Temple's inequality for a well between two plateaus

(a) A particle on the line has H = −d²/dx² + V with V = 60 tanh⁴x − (1/2) tanh²x + 9 tanh x (ħ²/2m = 1). E₀ is its lowest energy. Enclose E₀ from the mean and variance of H in simple states, with a proved bound on the next level.
(b) As in (a), with V = 60 tanh⁴x − 2 tanh²x + 9 tanh x.
(c) As in (a), with V = 60 tanh⁴x − 4 tanh²x + 9 tanh x.

Bounds are rounded outwards (lower ones down, upper ones up), ρ is rounded down, and energy variances are rounded up. Gaps and percentages come from the rounded numbers as printed.

(a) Put t = tanh x ∈ (−1, 1), so that t′ = 1 − t² and V = 60t⁴ − t²/2 + 9t, which tends to 101/2 on the left and 137/2 on the right.

Let E₁ be the bottom of the rest of the spectrum. The Rosen–Morse potential V₀ = 621t²/16 + 69t/8 has levels eₙ = 621/16 − (23/4 − n)² − (4761/256)/(23/4 − n)² while 23/4 − n > √69/4, and a continuum from 483/16. Since
  V − V₀ + 27/4 = 60t⁴ − 629t²/16 + 3t/8 + 27/4 = 60(t² − 1/3)² + (11/16)(t + 3/11)² + 17/528 ≥ 0
min–max gives E₁ ≥ 89099/5776 − 27/4 = 50111/5776.

If E₁ ≥ ρ, then (H − E₀)(H − ρ) ≥ 0, so a state of mean energy η < ρ and variance σ² gives Temple's bounds η − σ²/(ρ − η) ≤ E₀ ≤ η. Take ρ = 17/2.

For ψ = φ = e^(−x) sech⁵x, (H − 4)ψ = (60t⁴ − 61t²/2 − t)φ. Averaging over the normalized φ², (n + 10)⟨tⁿ⁺¹⟩ = n⟨tⁿ⁻¹⟩ − 2⟨tⁿ⟩, so ⟨t⟩ = −1/5, ⟨t²⟩ = 7/55, ⟨t³⟩ = −3/55, ⟨t⁴⟩ = 27/715, ⟨t⁵⟩ = −3/143, ⟨t⁶⟩ = 1/65 and ⟨t⁸⟩ = 7/935. Then
  (ψ, (H − 4)ψ) = ⟨60t⁴ − 61t²/2 − t⟩ = 324/143 − 427/110 + 1/5 = −405/286
  ‖(H − 4)ψ‖² = ⟨3600t⁸ − 3660t⁶ − 120t⁵ + 3721t⁴/4 + 61t³ + t²⟩ = 5040/187 − 732/13 + 360/143 + 100467/2860 − 183/55 + 7/55 = 49495/9724
so η = 4 − 405/286 = 739/286 and σ² = 49495/9724 − (405/286)² < 3.09. Thus E₀ ≥ 739/286 − 3.09/(17/2 − 739/286) > 2.06.

So 2.06 ≤ E₀ ≤ 2.59, a gap of 11% of the zero-point energy (4.80). Numerically (uncertified) E₀ ≈ 2.484. On the same scale the lower bound misses it by 8.8%, and the upper by 2.2%. Weinstein's η − σ, which is first order in σ, gives only E₀ ≥ 0.82 for this state.

(b) Put t = tanh x ∈ (−1, 1), so that t′ = 1 − t² and V = 60t⁴ − 2t² + 9t, which tends to 49 on the left and 67 on the right.

The Rosen–Morse potential V₀ = 304t²/9 + 80t/9 has levels eₙ = 304/9 − (16/3 − n)² − (1600/81)/(16/3 − n)² while 16/3 − n > 2√10/3, and a continuum from 224/9. Since
  V − V₀ + 11/2 = 60t⁴ − 322t²/9 + t/9 + 11/2 = 60(t² − 3/10)² + (2/9)(t + 1/4)² + 31/360 ≥ 0
min–max gives E₁ ≥ 21215/1521 − 11/2 = 25699/3042.

Take ρ = 25/3.

For ψ = φ = e^(−x) sech⁵x, (H − 4)ψ = (60t⁴ − 32t² − t)φ. Averaging over the normalized φ², (n + 10)⟨tⁿ⁺¹⟩ = n⟨tⁿ⁻¹⟩ − 2⟨tⁿ⟩, so ⟨t⟩ = −1/5, ⟨t²⟩ = 7/55, ⟨t³⟩ = −3/55, ⟨t⁴⟩ = 27/715, ⟨t⁵⟩ = −3/143, ⟨t⁶⟩ = 1/65 and ⟨t⁸⟩ = 7/935. Then
  (ψ, (H − 4)ψ) = ⟨60t⁴ − 32t² − t⟩ = 324/143 − 224/55 + 1/5 = −1149/715
  ‖(H − 4)ψ‖² = ⟨3600t⁸ − 3840t⁶ − 120t⁵ + 1024t⁴ + 64t³ + t²⟩ = 5040/187 − 768/13 + 360/143 + 27648/715 − 192/55 + 7/55 = 5327/935
so η = 4 − 1149/715 = 1711/715 and σ² = 5327/935 − (1149/715)² < 3.12. Thus E₀ ≥ 1711/715 − 3.12/(25/3 − 1711/715) > 1.86.

So 1.86 ≤ E₀ ≤ 2.40, a gap of 11% of the zero-point energy (4.78). Numerically (uncertified) E₀ ≈ 2.289. On the same scale the lower bound misses it by 9.0%, and the upper by 2.3%. Weinstein's η − σ, which is first order in σ, gives only E₀ ≥ 0.62 for this state.

(c) Put t = tanh x ∈ (−1, 1), so that t′ = 1 − t² and V = 60t⁴ − 4t² + 9t, which tends to 47 on the left and 65 on the right.

The Rosen–Morse potential V₀ = 143t²/4 + 33t/4 has levels eₙ = 143/4 − (11/2 − n)² − (1089/64)/(11/2 − n)² while 11/2 − n > √66/4, and a continuum from 55/2. Since
  V − V₀ + 43/6 = 60t⁴ − 159t²/4 + 3t/4 + 43/6 = 60(t² − 1/3)² + (t + 1)(t/4 + 1/2) ≥ 0
min–max gives E₁ ≥ 2111/144 − 43/6 = 1079/144.

Take ρ = 22/3.

For ψ = φ = e^(−x) sech⁵x, (H − 4)ψ = (60t⁴ − 34t² − t)φ. Averaging over the normalized φ², (n + 10)⟨tⁿ⁺¹⟩ = n⟨tⁿ⁻¹⟩ − 2⟨tⁿ⟩, so ⟨t⟩ = −1/5, ⟨t²⟩ = 7/55, ⟨t³⟩ = −3/55, ⟨t⁴⟩ = 27/715, ⟨t⁵⟩ = −3/143, ⟨t⁶⟩ = 1/65 and ⟨t⁸⟩ = 7/935. Then
  (ψ, (H − 4)ψ) = ⟨60t⁴ − 34t² − t⟩ = 324/143 − 238/55 + 1/5 = −121/65
  ‖(H − 4)ψ‖² = ⟨3600t⁸ − 4080t⁶ − 120t⁵ + 1156t⁴ + 68t³ + t²⟩ = 5040/187 − 816/13 + 360/143 + 31212/715 − 204/55 + 7/55 = 82307/12155
so η = 4 − 121/65 = 139/65 and σ² = 82307/12155 − (121/65)² < 3.31. Thus E₀ ≥ 139/65 − 3.31/(22/3 − 139/65) > 1.50.

So 1.50 ≤ E₀ ≤ 2.14, a gap of 13% of the zero-point energy (4.77). Numerically (uncertified) E₀ ≈ 2.019. On the same scale the lower bound misses it by 11%, and the upper by 2.5%. Weinstein's η − σ, which is first order in σ, gives only E₀ ≥ 0.31 for this state.